Bounds from closed walks for the Hubbard model on the honeycomb bilayer at n = 1

Spin-½ electrons move on an infinite two-dimensional lattice with sites A, B, C and D in each cell. Each cell's bonds, with the far end's cell offset in brackets, are of two types:
  α: A–B, C–D, B–A(1,0), D–C(1,0), B–A(0,1), D–C(0,1), with t = 1
  β (between the layers): A–C, B–D, with t = 0.7
Each site has four bonds.

  H = −Σ_bonds t T_ij + Σ_sites U d_i,

with T_ij = Σ_σ (c†_iσ c_jσ + h.c.), n_i = n_i↑ + n_i↓ and d_i = n_i↑ n_i↓. Here U = 2. There is n = 1 electron per site, and e is the ground-state energy per site. What do closed walks prove about e and ⟨d⟩?

Bounds are rounded outwards (lower ones down, upper ones up). Gaps come from the printed bounds.

The Langer–Mattis bound. The lattice is bipartite, with A and D on one side and B and C on the other, so averaging over particle–hole conjugation makes every ⟨n_iσ⟩ = ½. Then b_iσ = (2n_i,−σ − 1)c_iσ has {b, b†} = 1 and ⟨{c, b†}⟩ = 0, so c and b obey Pauli's principle as two orbitals would. Since d = (c†b + b†c)/4 + n_σ/2, H is quadratic in them apart from U/4 per site, and a level ε of the hopping matrix gives the block [[ε, 0.25], [0.25, 0]] for each spin. Filling the negative levels gives
  e ≥ 0.5 − avg √(ε² + 0.25),
where avg is the mean over that matrix's spectrum. The Fermi sea in a staggered magnetic field ±Δ has ⟨d_i⟩ = ¼ − m_i², m_i being its staggered shift of ⟨n_i↑⟩. With |U|m² ≥ 2Δm − Δ²/|U|,
  e ≤ 0.5 + Δ²/2 − avg √(ε² + Δ²).

At wave vector k the levels solve ε⁴ − (6.98 + 4 cos k₁ + 4 cos k₂ + 4 cos(k₁ − k₂))ε² + 12.3001 + 14.04 cos k₁ + 14.04 cos k₂ + 2 cos 2k₁ + 4 cos(k₁ + k₂) + 14.04 cos(k₁ − k₂) + 2 cos 2k₂ + 4 cos(2k₁ − k₂) + 4 cos(k₁ − 2k₂) + 2 cos(2k₁ − 2k₂) = 0. Let w count the walks of j steps to each site, weighted by the product of their t. Then Σw², averaged over the start, is M_2j = avg ε^2j.
  From A (and likewise B, C and D), by j:
    1: 1 on B(−1,0), B(0,−1), B; 0.7 on C. Σw² = 3.49.
    2: 3.49 on A; 1.4 on D(−1,0), D(0,−1), D; 1 on A(−1,0), A(−1,1), A(0,−1), A(0,1), A(1,−1), A(1,0). Σw² = 24.0601.
    3: 6.643 on C; 6.47 on B(−1,0), B(0,−1), B; 2.1 on C(−1,0), C(−1,1), C(0,−1), C(0,1), C(1,−1), C(1,0); 2 on B(−1,−1), B(−1,1), B(1,−1); 1 on B(−2,0), B(−2,1), B(0,−2), B(0,1), B(1,−2), B(1,0). Σw² ≈ 214.17.
    4: 24.0601 on A; 15.372 on 3 sites; 10.94 on 6 sites; 5.6 on 3 sites; 2.8 on 6 sites; 2 on 6 sites; 1 on 6 sites. Σw² ≈ 2177.0.
Carried on to j = 6, this gives M_2 = 3.49, M_4 = 24.0601, M_6 ≈ 214.17, M_8 ≈ 2177.0, M_10 ≈ 23811 and M_12 ≈ 272140. Numbers marked ≈ are rounded from exact fractions, which the later steps use.

In x = ε², the square root has negative even derivatives and positive odd ones. So Gauss's quadrature overestimates its mean, and Radau's, with an extra node at x = 0, underestimates it.
  One Gauss node, at M_2: e ≥ 0.5 − √(3.49 + 0.25) ≥ −1.4340.
  One Radau node, at M_4/M_2 ≈ 6.8940 with weight M_2²/M_4 ≈ 0.50624, and Δ = 0.6: 0.5 + 0.18 − (0.49376) × 0.6 − (0.50624)√(6.8940 + 0.36) gives e ≤ −0.9797.
More nodes are zeros of the orthogonal polynomials P_(j+1) = εP_j − a_j P_(j−1), with a_j = 3.49, 1188/349, ≈4.0658, ≈3.5428, ≈2.9699, ≈3.9410. An equation with ≈ has rounded coefficients, and the nodes solve the exact one. Each sum is of weight × square root, and its bound is certified from unrounded values.
  Gauss, to M_6: x² − 10.96x + 14.19 ≈ 0 at 1.49999 and 9.45981; 0.74999 × 1.32287 + 0.25001 × 3.11606 ≈ 1.77119, so e ≥ −1.2712.
  Radau, to M_8, Δ = 0.46: x² − 14.503x + 38.614 ≈ 0 at 3.51399 and 10.98865; 0.31232 × 0.46000 + 0.54406 × 1.93018 + 0.14362 × 3.34668 ≈ 1.67445, so e ≤ −1.0686.
  Gauss, to M_10: x³ − 17.473x² + 71.164x − 42.142 ≈ 0 at 0.71137, 5.06486 and 11.69633; 0.51866 × 0.98049 + 0.37833 × 2.30540 + 0.10301 × 3.45635 ≈ 1.73678, so e ≥ −1.2368.
  Radau, to M_12, Δ = 0.41: x³ − 21.414x² + 128.32x − 194.32 ≈ 0 at 2.30652, 6.90361 and 12.20341; 0.24459 × 0.41000 + 0.46197 × 1.57309 + 0.21822 × 2.65927 + 0.07522 × 3.51732 ≈ 1.67188, so e ≤ −1.0878.
Walks of 16 steps give −1.2259 ≤ e ≤ −1.0954, and of 24 steps give −1.2208 ≤ e ≤ −1.1010, and of 32 steps give −1.2200 ≤ e ≤ −1.1028, in <0.1 s. By Radau's rule the lower formula is at most −1.2195.

Anderson's bound instead spreads one cell of H − μN over equivalent terms of an operator h on the sites A00 B00 C00 D00 A01 A10, numbered from 1, and takes its lowest level over all particle numbers. Sites are named by position, so B10 is site B of cell (1,0). The best weights, at μ = 1, round to
  h = −2 T_12 − 4(T_25 + T_26)/2 − 1.4 T_24 + 8 d_2 − 4 n_2.
With 0, 1, 2, … electrons the lowest levels are about 0.00, −6.24, −9.736, −9.736, −9.736, −9.736, −9.736, −9.736, −9.736, −9.736, −9.736, −6.24, 0.00. The proved minimum gives e ≥ [−9.7357 + 1 × 4]/4 ≥ −1.4340.
Below, U varies, and the best bounds' gap is relative to |upper bound|.
U | Langer–Mattis | cluster | upper bound | gap
0.5 | −1.4869 | −1.7474 | −1.4608 | 1.8%
1 | −1.3865 | −1.6349 | −1.3389 | 3.6%
2 | −1.2200 | −1.4340 | −1.1028 | 11%
4 | −0.9732 | −1.1190 | −0.7401 | 31%
8 | −0.6728 | −0.7086 | −0.4154 | 62%
The cluster is better in no row. At large U the two formulas tend to −6.98/|U| and −3.49/|U|.

Thus, at U = 2, −1.2200 ≤ e ≤ −1.1028. The lower bound comes from walks of 32 steps, by a separate certificate that is not shown. Since e is concave in U with slope ⟨d⟩, the chord to U = 8 gives ⟨d⟩ ≥ (−0.6728 + 1.1028)/6 ≥ 0.071, and that to U = 0 gives ⟨d⟩ ≤ (−1.1028 + 1.6031)/2 ≤ 0.251, no better than the obvious ¼. The bound −1.6031 at U = 0 is from the same Gauss rule. Uncertified, the 32-step lower bound's slope is 0.149, and a mean-field state with about the energy of the upper bound has 0.229.